One electron on the bare nuclei of C₃H₅FO (SMILES CC(F)C=O)

The 10 nuclei of C₃H₅FO are fixed by this idealized Z-matrix, in bohr and degrees:
C1
C2 C1 2.85
F3 C2 2.6 C1 108
C4 C2 2.85 C1 110 F3 −120
O5 C4 2.3 C2 124 C1 −85
H6 C1 2.05 C2 111 F3 180
H7 C1 2.05 C2 111 F3 60
H8 C1 2.05 C2 110 F3 −60
H9 C2 2.05 C1 111 H6 −60
H10 C4 2.1 C2 115 C1 90
One nonrelativistic electron in ℝ³ has H = −½Δ − Σ Zᵢ/rᵢ in atomic units. We enclose the deepest levels of this ion, C₃H₅FO³⁹⁺.

Bounds are rounded outwards (lower ones down, upper ones up). Percentages come from the printed numbers.

Near a nucleus Z, the other 9 attract by Φ + U₁ + U₂ + …, where the multipole Uₗ has the angular mean square (Mₗrˡ)²/(2l+1), so M₁ is the field. Its 1s level should be near e = −Z²/2 − Φ. Distances are shown rounded, but all sums use them unrounded.
C1: Φ = 6/2.85 + 9/4.41 + 6/4.67 + 8/6.003 + 3×1/2.05 + 1/4.06 + 1/5.74 ≈ 8.647, so e ≈ −26.647. The fields, 0.74 from C2, 0.46 from F3, 0.28 from C4, 0.24 from H6 and 5 more, combine to M₁ = 1.34; M₂ = 0.264 and M₃ = 0.199.
C2: Φ = 2×6/2.85 + 9/2.6 + 8/4.55 + 2×1/4.06 + 1/4.04 + 1/2.05 + 1/4.19 ≈ 10.895, so e ≈ −28.895. The fields, 1.3 from F3, 0.74 from C1, 0.74 from C4, 0.39 from O5 and 5 more, combine to M₁ = 0.838; M₂ = 0.355 and M₃ = 0.345.
F3: Φ = 6/4.41 + 6/2.6 + 6/4.47 + 8/6.59 + 1/6.20 + 1/4.93 + 1/4.90 + 1/3.81 + 1/4.78 ≈ 7.266, so e ≈ −47.766. The fields, 0.89 from C2, 0.31 from C1, 0.30 from C4, 0.18 from O5 and 5 more, combine to M₁ = 1.70; M₂ = 0.437 and M₃ = 0.135.
C4: Φ = 6/4.67 + 6/2.85 + 9/4.47 + 8/2.3 + 2×1/5.15 + 1/6.46 + 1/4.002 + 1/2.1 ≈ 10.154, so e ≈ −28.154. The fields, 1.5 from O5, 0.74 from C2, 0.45 from F3, 0.28 from C1 and 5 more, combine to M₁ = 1.02; M₂ = 0.761 and M₃ = 0.363.
O5: Φ = 6/6.003 + 6/4.55 + 9/6.59 + 6/2.3 + 1/5.70 + 1/6.71 + 1/7.82 + 1/4.93 + 1/3.83 ≈ 7.209, so e ≈ −39.209. The fields, 1.1 from C4, 0.29 from C2, 0.21 from F3, 0.17 from C1 and 5 more, combine to M₁ = 1.85; M₂ = 0.584 and M₃ = 0.222.

Cutting space into disjoint balls and their exterior, with Neumann conditions, lowers every level. For a nucleus alone in a ball of radius d, the slopes of hydrogen's regular s and p solutions at Zd give floors, in units of Z²: F (d = 1.2) has its first two levels above −0.501×81 and −0.136×81; O (d = 1) has its first two levels above −0.501×64 and −0.159×64; C (d = 0.9) has its first two levels above −0.504×36 and −0.183×36; H (d = 0.6) has no level under −2.557. In C2's ball the others attract by at most Σ Z/(distance − 0.9) ≈ 2×6/1.95 + 9/1.7 + 8/3.65 + 2×1/3.16 + 1/3.14 + 1/1.15 + 1/3.29, which rounds up to 15.8. The exterior's potential is harmonic, so it is lowest on some ball's surface. For each ball, here are that attraction, the floors under its first two levels, and the floor under the potential on its surface.
ball | others | first | second | surface
C1 | 12.0 | −30.2 | −18.6 | −18.7
C2 | 15.8 | −34.0 | −22.4 | −22.5
F3 | 10.9 | −51.5 | −22.0 | −18.4
C4 | 14.8 | −33.0 | −21.4 | −21.5
O5 | 10.3 | −42.4 | −20.5 | −18.3
H9 (the worst H) | 13.2 | −15.8 | – | −14.9
So at most 5 levels lie under ρ = −22.5, set by C2's surface, and the ground energy is at least −51.5, against −800 for the united atom.

With that count, Temple's lower bound lies about σ²/(−22.5 − e) under the energy of a trial function with variance σ². A plain 1s has σ² ≈ M₁²/Z² + 9M₂²/2Z⁴ + 45M₃²/Z⁶. The factor 1 + Σ Uₗ(1/(lZ²) + r/((l+1)Z)), over l ≤ L, cancels those multipoles and gains about 9M₁²/4Z⁴ + 15M₂²/2Z⁶ + 525M₃²/8Z⁸.
C1: σ² ≈ 1.34²/36 + 0.264²/288 + 0.199²/1037 ≈ 0.050, and with every remainder bounded it is at most 0.051, costing 0.051/4.15 = 0.012. Polarizing gains 0.0031 + 1.1×10⁻⁵ + 1.5×10⁻⁶, and leaves σ² ≤ 0.00059, 0.00016, 0.00011 for L = 1, 2, 3.
C2: σ² ≈ 0.838²/36 + 0.355²/288 + 0.345²/1037 ≈ 0.020, and with every remainder bounded it is at most 0.021, costing 0.021/6.40 = 0.0033. Polarizing gains 0.0012 + 2.0×10⁻⁵ + 4.7×10⁻⁶, and leaves σ² ≤ 0.00059, 0.00017, 2.9×10⁻⁵ for L = 1, 2, 3.
F3: σ² ≈ 1.70²/81 + 0.437²/1458 + 0.135²/11810 ≈ 0.036, and with every remainder bounded it is at most 0.036, costing 0.036/25.3 = 0.0014. Polarizing gains 0.00099 + 2.7×10⁻⁶ + 2.8×10⁻⁸, and leaves σ² ≤ 0.00018, 9.7×10⁻⁶, 7.5×10⁻⁶ for L = 1, 2, 3.
C4: σ² ≈ 1.02²/36 + 0.761²/288 + 0.363²/1037 ≈ 0.031, and with every remainder bounded it is at most 0.032, costing 0.032/5.65 = 0.0057. Polarizing gains 0.0018 + 9.3×10⁻⁵ + 5.1×10⁻⁶, and leaves σ² ≤ 0.0023, 0.00025, 6.6×10⁻⁵ for L = 1, 2, 3.
O5: σ² ≈ 1.85²/64 + 0.584²/910 + 0.222²/5825 ≈ 0.054, and with every remainder bounded it is at most 0.055, costing 0.055/16.7 = 0.0033. Polarizing gains 0.0019 + 9.8×10⁻⁶ + 1.9×10⁻⁷, and leaves σ² ≤ 0.00055, 4.2×10⁻⁵, 3.0×10⁻⁵ for L = 1, 2, 3.

Lehmann's method treats the 5 functions together: if (H−λ)(H−ρ) is negative on the span of m of them, m levels lie between λ and ρ. Terms between sites are bounded by Cauchy–Schwarz. This and Ritz's upper bounds take 0.6 s of interval arithmetic. The table has each level's enclosure without polarization, its widths before rounding as L grows, and the best enclosure.
level | near | L=0 | widths at L=1, 2, 3 | best | width/Φ
1 | F3 | [−47.7675, −47.7660] | 7×10⁻⁶, 3×10⁻⁷, 3×10⁻⁷ | [−47.7670665, −47.7670662] | 4×10⁻⁶%
2 | O5 | [−39.2119, −39.2085] | 3×10⁻⁵, 2×10⁻⁶, 2×10⁻⁶ | [−39.210475, −39.210473] | 3×10⁻⁵%
3 | C2 | [−28.8977, −28.8945] | 9×10⁻⁵, 3×10⁻⁵, 5×10⁻⁶ | [−28.895747, −28.895741] | 6×10⁻⁵%
4 | C4 | [−28.1592, −28.1535] | 0.0004, 4×10⁻⁵, 1×10⁻⁵ | [−28.15549, −28.15547] | 0.0002%
5 | C1 | [−26.659, −26.646] | 0.0001, 4×10⁻⁵, 2×10⁻⁵ | [−26.64974, −26.64970] | 0.0005%

The C levels spread over at least 2.24, from C2 up to C1. To more digits C1's e is in [−26.6465565, −26.6465564], so level 5 lies between 0.00314 and 0.00319 below it. The balls' −51.5 was 7.8% too low.